Three lower bounds compared for a quadratic-plus-quartic potential in three dimensions

(a) A particle in three dimensions has H = −∇² + V with V = r⁴/4 − r² (ħ²/2m = 1). E₀ is its lowest energy with angular momentum ℓ = 1. Bound E₀ by a solvable potential, by a factorization and by Temple's inequality.
(b) As in (a), with V = 2r⁴ − r².

Bounds are rounded outwards (lower ones down, upper ones up), and energy variances are rounded up. Gaps, percentages and ratios of misses come from the rounded numbers as printed.

(a) Writing ψ = rYf(r), with Y a spherical harmonic, makes f a radial function in 5 dimensions, with ∇²f = f″ + 4f′/r and weight r⁴.

The harmonic potential V₀ = 4r²/9 has levels eₙ = (2/3)(4n + 5). Since
  V − V₀ + 169/81 = r⁴/4 − 13r²/9 + 169/81 = (1/4)(r² − 26/9)² ≥ 0
min–max gives E₀ ≥ 10/3 − 169/81 = 101/81.

For real W(r), integrating ‖f′ + Wf‖² by parts gives H = A†A + U, with A = d/dr + W and U = V + div W − W², where div W = W′ + 4W/r (it is enough to treat f that vanish near r = 0). As A†A ≥ 0, E₀ ≥ inf U, and a number lies under U if the difference can be written with no negative term. With W = kr² + br + a, U = (1/4 − k²)r⁴ − 2bkr³ − (2ak + b² + 1)r² + (6k − 2ab)r + 5b − a² + 4a/r, and inf U is largest near a = 0.289, b = −0.207 and k = 0.500. For W = r²/2 − 5r/24 + 7/24,
  div W = 3r − 25/24 + 7/(6r) and W² = r⁴/4 − 5r³/24 + 193r²/576 − 35r/288 + 49/576
  U = 5r³/24 − 769r²/576 + 899r/288 − 649/576 + 7/(6r)
  r(U − 81/40) = 5r⁴/24 − 769r³/576 + 899r²/288 − 9077r/2880 + 7/6 = (5/24)(r² − 769r/240 + 47/20)² + (959/276480)(r − 1980/959)² + 313/230160 ≥ 0
so E₀ ≥ 81/40 = 2.025.

Let E₁ be the next level in this sector. The harmonic potential V₀ = r² has levels eₙ = 4n + 5. Since
  V − V₀ + 4 = r⁴/4 − 2r² + 4 = (1/4)(r² − 4)² ≥ 0
min–max gives E₁ ≥ 9 − 4 = 5. If E₁ ≥ ρ, then (H − E₀)(H − ρ) ≥ 0, so a state of mean energy η < ρ and variance σ² gives Temple's bounds η − σ²/(ρ − η) ≤ E₀ ≤ η.

For f = φ = e^(−r²/2), (H − 5)f = (r⁴/4 − 2r²)φ. Averaging over the normalized φ², ⟨rⁿ⁺²⟩/⟨rⁿ⟩ = (n + 5)/2, so ⟨r²⟩ = 5/2, ⟨r⁴⟩ = 35/4, ⟨r⁶⟩ = 315/8 and ⟨r⁸⟩ = 3465/16. Then
  (f, (H − 5)f) = ⟨r⁴/4 − 2r²⟩ = 35/16 − 5 = −45/16
  ‖(H − 5)f‖² = ⟨r⁸/16 − r⁶ + 4r⁴⟩ = 3465/256 − 315/8 + 35 = 2345/256
so η = 5 − 45/16 = 35/16 and σ² = 2345/256 − (45/16)² = 5/4. Thus E₀ ≥ 35/16 − (5/4)/(5 − 35/16) = 251/144 > 1.743.

So 2.025 ≤ E₀ ≤ 2.188, a gap of 5.4% of the height above the bottom of the well (3.04). Numerically (uncertified) E₀ ≈ 2.0406. On the same scale the lower bounds 1.246, 2.025 and 1.743 miss it by 26%, 0.51% and 9.8%, and the upper by 4.8%. Here the factorization comes 0.2976/0.0156 ≈ 19 times closer than Temple's inequality.

(b) The harmonic potential V₀ = 4r² has levels eₙ = 2(4n + 5). Since
  V − V₀ + 25/8 = 2r⁴ − 5r² + 25/8 = 2(r² − 5/4)² ≥ 0
min–max gives E₀ ≥ 10 − 25/8 = 55/8.

With W = br² + a, U = (2 − b²)r⁴ − (2ab + 1)r² + 6br − a² + 4a/r, and inf U is largest near a = 0.694 and b = 1.37. For W = 41r²/30 + 7/10,
  div W = 41r/5 + 14/(5r) and W² = 1681r⁴/900 + 287r²/150 + 49/100
  U = 119r⁴/900 − 437r²/150 + 41r/5 − 49/100 + 14/(5r)
  r(U − 77/10) = 119r⁵/900 − 437r³/150 + 41r²/5 − 819r/100 + 14/5 = (r − 2)²[(r − 1)²(119r/900 + 1951/3600) + (1/4)(r − 19/24)² + 79/57600] + r⁴/720 + 11r³/720 ≥ 0
so E₀ ≥ 77/10 = 7.7.

The harmonic potential V₀ = 25r²/4 has levels eₙ = (5/2)(4n + 5). Since
  V − V₀ + 53/8 = 2r⁴ − 29r²/4 + 53/8 = 2(r² − 29/16)² + 7/128 ≥ 0
min–max gives E₁ ≥ 45/2 − 53/8 = 127/8.

For f = (1 + r²)φ with φ = e^(−3r²/2), (H − 8)f = (2r⁶ − 8r⁴ + 9r² − 3)φ. Averaging over the normalized φ², ⟨rⁿ⁺²⟩/⟨rⁿ⟩ = (n + 5)/6, so ⟨r²⟩ = 5/6, ⟨r⁴⟩ = 35/36, ⟨r⁶⟩ = 35/24, ⟨r⁸⟩ = 385/144, ⟨r¹⁰⟩ = 5005/864 and ⟨r¹²⟩ = 25025/1728. Then
  ‖f‖² = ⟨r⁴ + 2r² + 1⟩ = 35/36 + 5/3 + 1 = 131/36
  (f, (H − 8)f) = ⟨2r⁸ − 6r⁶ + r⁴ + 6r² − 3⟩ = 385/72 − 35/4 + 35/36 + 5 − 3 = −31/72
  ‖(H − 8)f‖² = ⟨4r¹² − 32r¹⁰ + 100r⁸ − 156r⁶ + 129r⁴ − 54r² + 9⟩ = 25025/432 − 5005/27 + 9625/36 − 455/2 + 1505/12 − 45 + 9 = 793/432
so η = 8 + (−31/72)/(131/36) = 2065/262 and σ² = (793/432)/(131/36) − (31/262)² < 0.491. Thus E₀ ≥ 2065/262 − 0.491/(127/8 − 2065/262) > 7.820.

So 7.820 ≤ E₀ ≤ 7.882, a gap of 0.78% of the height above the bottom of the well (7.99). Numerically (uncertified) E₀ ≈ 7.8632. On the same scale the lower bounds 6.875, 7.700 and 7.820 miss it by 12%, 2.0% and 0.54%, and the upper by 0.24%. Here Temple's inequality comes 0.1632/0.0432 ≈ 3.8 times closer than the factorization.